Ground-state conditions on ⟨Z⟩ for the spin-1/2 XY model in a field on a 2/9-depleted kagome lattice, J = (1, 0.6, 0.2), h = 1.2

Spins 1/2 with Pauli matrices X, Y, Z sit on an infinite kagome lattice with 2/9 of its sites removed. Its 2D cell has seven sites (A, B1 to B4, C1, C2), and C1(0,1) is C1 shifted by (0,1) cells. Each cell's ten bonds form three symmetry classes:
class 1, J₁ = 1: A–B1, A–B2, A–B3, A–B4 (making four-arm stars)
class 2, J₂ = 0.6: B1–C1, B2–C2, B3–C1(0,1), B4–C2(1,−1) (making three-site paths)
class 3, J₃ = 0.2: B1–B2, B3–B4 (making dimers)
H = Σ J (XᵢXⱼ + YᵢYⱼ) − h Σ Zᵢ counts each bond once, with h = 1.2. Bound m(A), the mean of ⟨Z⟩ over the A sites, from both sides, for every periodic state that has the least energy per site, e.

Bounds and ranges are rounded outwards (lower ends down, upper ends up), and a tiny safety margin can shift even round values. Widths and percentages come from the printed numbers.

Let t₁, t₂, t₃ be the means of ⟨XX + YY⟩ over each class and m(A), m(B), m(C) those of ⟨Z⟩ over each letter's sites. Then e = (4/7)t₁ + (12/35)t₂ + (2/35)t₃ − (6/35)m(A) − (24/35)m(B) − (12/35)m(C). Averaged over spin rotations about z, a bond has ⟨XX⟩ = ⟨YY⟩ = t/2. A ground state is stationary, ⟨[H, O]⟩ = 0 for any local O. It is also stable, ⟨P†[H, P]⟩ ≥ 0, as no local operator P can lower its energy (Bratteli–Kishimoto–Robinson). Both conditions are linear in the state, so they survive averaging over symmetries.

Call A site 0 and its neighbours B1, B2, B3, B4 sites 1 to 4. Then
  [H, X₀]/2i = −1.2 Y₀ − Z₀Y₁ − Z₀Y₂ − Z₀Y₃ − Z₀Y₄
  [H, Y₀]/2i = 1.2 X₀ + Z₀X₁ + Z₀X₂ + Z₀X₃ + Z₀X₄
For P = aX₀ + ibY₀, stability reads a²(1.2 m(A) − 2t₁) + 2ab(−1.2) + b²(1.2 m(A) − 2t₁) ≥ 0 for all real a and b. In particular a = ±b gives 2.4 m(A) − 4t₁ − 2.4 ≥ 0 and 2.4 m(A) − 4t₁ + 2.4 ≥ 0.
Stationarity of Y₀X₁, with equivalent strings merged and C1 as site 5, is
  m(A) − m(B) − 0.2 ⟨Y₀Z₁Y₂⟩ − 0.6 ⟨Y₀Z₁Y₅⟩ + ⟨Z₀X₁X₂⟩ + ⟨Z₀X₁X₃⟩ + ⟨Z₀X₁X₄⟩ = 0.

Any state bounds e from above. These repeat a unit along the given cell vectors, perhaps with commuting or disjoint gates on top, so that interval arithmetic can evaluate them on the infinite lattice.
optimized unit | repeated by | e ≤
seven unentangled spins | (1,0) (0,1) | −1.3156
seven spins with 10 commuting gates exp(−iθSᶻSᶻ), one a bond, in local axes | (1,0) (0,1) | −1.3748
one 14-site cluster | (1,1) (1,−1) | −1.4175
one 14-site cluster joined by two 4-site and one 3-site gate | (1,1) (1,−1) | −1.4258

The matrix ⟨P†Q⟩ over any list of operators is positive semidefinite in every state. A ground state averaged over symmetries keeps its energy, so entries can be equated under translations and 4 point operations, and many vanish or coincide by spin symmetries and time reversal. Optimizing over the remaining entries, or moments, is a semidefinite program, whose dual certificate is verified in interval arithmetic. Lists are centred on A, B1 and C1, with 1 included, and reach is the sum of an operator's sites' distances from the centre, in bonds. This positivity uses X, Y, Z to reach 3 (39+39+39); H's own bond strings to reach 5 (28+28+28); other Pauli strings on bonds to reach 4 (70+63+56); products of spins two steps apart to reach 2 (72+54+45). Stability uses X, Y, Z to reach 3 (39+39+39); bond strings to reach 2 (54+36+18). The equations come from those short products O of two listed operators whose commutator needs no new moment. Each row minimizes and maximizes m(A), and also e where no trial energy is assumed.
row | constraints | moments | equations | m(A) | width, of the possible 2 | e | seconds for m(A)
1 | positivity, and e at most the unentangled state's | 1085 | 0 | −0.583 to 0.765 | 67% | ≥ −1.4331 | 2
2 | positivity, and e at most the best trial state's | 1085 | 0 | −0.094 to 0.258 | 18% | ≥ −1.4331 | 3
3 | positivity and stationarity, with no trial state | 1085 | 55 | −1.000 to 1.000 | 100% | −1.4318 to 1.5006 | 2
4 | row 3, and stability for P on one site | 1085 | 55 | −0.178 to 1.000 | 59% | −1.4318 to −1.1999 | 2
5 | row 3, and stability for sums of one-site operators | 1173 | 72 | −0.035 to 0.722 | 38% | −1.4318 to −1.2421 | 3
6 | row 5, with bond strings in those sums | 1494 | 144 | 0.021 to 0.343 | 16% | −1.4315 to −1.3479 | 9
7 | row 6 without stationarity | 1494 | 0 | −0.005 to 0.355 | 18% | −1.4325 to −1.3420 | 7
8 | row 6, and e at most the best trial state's | 1494 | 144 | 0.027 to 0.132 | 5.3% | ≥ −1.4315 | 7
9 | row 8 with longer lists | 3589 | 231 | 0.037 to 0.098 | 3.1% | ≥ −1.4293 | 78

Row 9 takes X, Y, Z to reach 5 (99+90+81); H's own bond strings to reach 6 (28+30+32); products of spins two steps apart to reach 3 (108+81+45); three-spin products to reach 2 (162+81+27) for positivity and X, Y, Z to reach 4 (63+60+57) for stability. The trial energy alone (row 2) leaves a window of 0.352, stability and stationarity alone (row 6) leave 0.322, and together (row 8) they leave 0.105. With no wavefunction at all, the conditions prove e ≤ −1.3479, which beats the unentangled state but not the best one.

The rows' certificates aren't printed. Row 9 gives the best lower bound on e, and a trial state the best upper one. So −1.4293 ≤ e ≤ −1.4258, which is 0.1102 to 0.1137 below the unentangled state's −1.3156. Diagonalizing 14 sites with periods (1,0) (1,−2) gives an uncertified −1.4301, which the lower bound rules out for the infinite lattice.
The result is 0.037 ≤ m(A) ≤ 0.098, from row 9. The unentangled state has 0.403, which is ruled out, and the best trial state has 0.036, which is ruled out. Row 8 also bounds other symmetry-averaged means:
mean | proved range
t₁ | −0.989 to −0.890
t₂ | −0.412 to −0.139
t₃ | 0.453 to 0.571
XX on A–C1 (2 steps apart) | 0.133 to 0.264
XX on A–B1(0,1) (3 steps apart) | −0.281 to 0.024
XX on A–A(0,1) (4 steps apart) | −0.121 to 0.423

At other fields, row 6 needs no trial state to give:
h | m(A) | e | width of e's range, relative to its lower end
0.45 | −0.236 to 0.501 | −1.1112 to −0.6959 | 37%
0.7 | −0.109 to 0.517 | −1.1790 to −0.8787 | 25%
0.95 | −0.002 to 0.526 | −1.2818 to −1.1027 | 14%
1.45 | 0.024 to 0.475 | −1.6094 to −1.5219 | 5.4%
1.7 | 0.025 to 0.684 | −1.7888 to −1.7210 | 3.8%
2.2 | 0.999 to 1.000 | −2.2001 to −2.1999 | 0.0091%